Weighted clusters for the spin-1 bilinear-biquadratic model on an eight-coordinated cubic net, b = −0.5

Spins 1 sit on an infinite eight-coordinated cubic net. Its 3D cell has six sites (A1 to A6), and A2(0,−1,0) is A2 shifted by (0,−1,0) cells. Each cell's 24 bonds are equivalent, with J = 1: A1–A2, A1–A2(0,−1,0), A1–A3(0,0,−1), A1–A3(1,0,−1), A1–A4, A1–A4(−1,0,0), A1–A5, A1–A5(0,1,0), A2–A3, A2–A3(0,0,−1), A2–A4(−1,1,0), A2–A4(−1,1,1), A2–A6, A2–A6(0,1,0), A3–A5(−1,1,0), A3–A5(−1,1,1), A3–A6, A3–A6(−1,0,0), A4–A5, A4–A5(0,0,−1), A4–A6(0,0,−1), A4–A6(1,0,−1), A5–A6, A5–A6(0,−1,0).
H = Σ J [Sᵢ·Sⱼ + b (Sᵢ·Sⱼ)²] counts each bond once, with b = −0.5 and ħ = 1. Bound the ground-state energy per site, e.

Bounds are rounded outwards (lower ones down, upper ones up), and a tiny safety margin can shift even round values. Gaps and percentages come from the printed numbers.

Let c be the mean of ⟨S·S⟩ over the bonds and q that of ⟨(S·S)²⟩ over the bonds. Then e = 4c − 2q. One bond has S·S = −2, −1, 1 at total spin 0, 1, 2, with levels −4, −1.5, 0.5. Term by term, e ≥ −4 × 4 = −16.0000.

Any state bounds e from above. These repeat a unit along the given cell vectors, perhaps with commuting or disjoint gates on top, so that interval arithmetic can evaluate them on the infinite lattice.
optimized unit | repeated by | e ≤
six unentangled spins | (1,0,0) (0,1,0) (0,0,1) | −5.2 + 10⁻⁶
one 10-site and one 8-site cluster | (1,1,−1) (1,0,1) (0,1,1) | −5.4027
one 10-site and one 8-site cluster joined by six 3-site gates | (1,1,−1) (1,0,1) (0,1,1) | −5.5052

For Anderson's cluster bound, spread one cell's total couplings, 24 for c and −12 for q, over the matching terms in a cluster, to make an operator W. Averaged over its symmetry copies, ⟨W⟩ = 6e in the ground state, so e ≥ λ/6 for its lowest eigenvalue λ. The weights can be tuned, and other terms added with weights that cancel over equivalent places, since neither changes that average. These are six of 49 clusters tried with tuned weights, each the best trade-off of bound and simplicity in its size range, except V, picked as a weaker contrast:
I, a triangle: A1, A2, A3(0,0,−1)
II, a triangle with two of its 18 neighbours: A1, A2, A3(0,0,−1), A6(0,1,0), A4(−1,1,1)
III, A1 with six of its eight neighbours: A1, A2(0,−1,0), A4(−1,0,0), A2, A3(0,0,−1), A3(1,0,−1), A5(0,1,0)
IV, A1 with six of its eight neighbours and one further site: A1, A2(0,−1,0), A4(−1,0,0), A2, A3(0,0,−1), A3(1,0,−1), A5(0,1,0), A6(0,0,−1)
V, a square with four of its 16 neighbours: A1, A2, A6, A5(0,1,0), A5, A1(0,1,0), A2(0,−1,0), A6(0,1,0)
VI, A1 with its eight neighbours: A1, A2, A4, A5, A2(0,−1,0), A3(0,0,−1), A4(−1,0,0), A5(0,1,0), A3(1,0,−1)

The table has certified lower bounds on e, with the number of free weights in brackets. The gap is from a row's best bound to the best trial state's energy, relative to 2.8385, that state's depth below the infinite-temperature energy −8/3.
cluster | sites | bonds | equal weights | tuned weights | added pair terms | added four-site terms | gap | seconds
I | 3 | 3 | −8.0001 | none free | none free | not run | 88% | <0.1
II | 5 | 6 | −7.7891 | −7.2705 (2) | none free | none free | 62% | 0.2
III | 7 | 9 | −7.6871 | −6.6547 (8) | −6.6547 (12) | −6.6547 (21) | 40% | 0.3
IV | 8 | 12 | −7.8492 | −6.6548 (22) | −6.6428 (44) | −6.6308 (149) | 40% | 45
V | 8 | 12 | −9.8165 | −9.6548 (2) | −9.6496 (4) | −9.6496 (9) | 146% | 0.5
VI | 9 | 12 | −7.6235 | −6.3633 (2) | none free | not run | 30% | 1
On VI, tuned weights close 59% of the gap from −7.6235 and added pair terms none. The 7 sites of III beat the 8 of V by 2.9949.

Number the sites of VI from 1 to 9. Each row's terms share its weight evenly.
for | terms | equal weight | mean in a ground state of that W | tuned weight
c | 1–2, 1–3, 1–4, 1–5, 1–6, 1–7, 1–8, 1–9 | 16 | −0.195 | 15.9
c | 2–6, 3–4, 5–7, 8–9 | 8 | −1.592 | 8.1
q | 1–2, 1–3, 1–4, 1–5, 1–6, 1–7, 1–8, 1–9 | −8 | 1.939 | −13.55
q | 2–6, 3–4, 5–7, 8–9 | −4 | 3.592 | 1.55
Equal weights let c be −1.592 on 2–6 but −0.195 on the equivalent 1–2. Tuning gives these two terms the weights 2.03 and 1.99, and both means become −0.590 in a mixture of the tuned W's lowest states. For total Sᶻ = 3, 4, 5, 6, 7, W's lowest levels are −38.1847, −38.1847, −38.1847, −38.0007, −37.7426, and no other sector goes below the least of them. With these rounded weights, interval Cholesky factorization proves W ≥ −38.1847, so e ≥ −6.3642. The table's −6.3633 comes from a separate certificate, with the weights tuned to seven decimals.

The best lower bound is the table's entry for VI with tuned weights, whose certificate isn't printed. So −6.3633 ≤ e ≤ −5.5052, which is 0.3052 to 1.1633 below the unentangled state's −5.2. Diagonalizing 12 sites with periods (1,1,0) (1,0,1) (0,1,1) gives an uncertified −6.0300.
uncertified mean | optimum of cluster VI | best trial state | difference × coefficient in e
c | −0.5900 | −0.5022 | 0.3512
q | 2.0016 | 1.7482 | 0.5068
The last column adds up to 0.8580, which differs from cluster VI's gap of 0.8581 owing to rounding.

Retuning cluster III, without added terms, at other values of b gives these bounds, beside its uncertified means:
b | e ≥ | c | q
−1.1 | −11.8949 | −0.52 | 2.23
−0.9 | −10.1214 | −0.55 | 2.20
−0.7 | −8.3717 | −0.57 | 2.17
−0.3 | −4.9890 | −0.64 | 2.03
−0.1 | −3.4335 | −0.68 | 1.79
0.3 | −0.9973 | −0.68 | 1.44
Used as a trial state at another b, the original ground state has energy e + (4q)(b + 0.5), which can't be below that row's bound. Since e ≤ −5.5052, b = 0.3 gives q ≥ (−0.9973 + 5.5052)/3.2 ≥ 1.408 and b = −1.1 gives q ≤ (−11.8949 + 5.5052)/(−2.4) ≤ 2.663.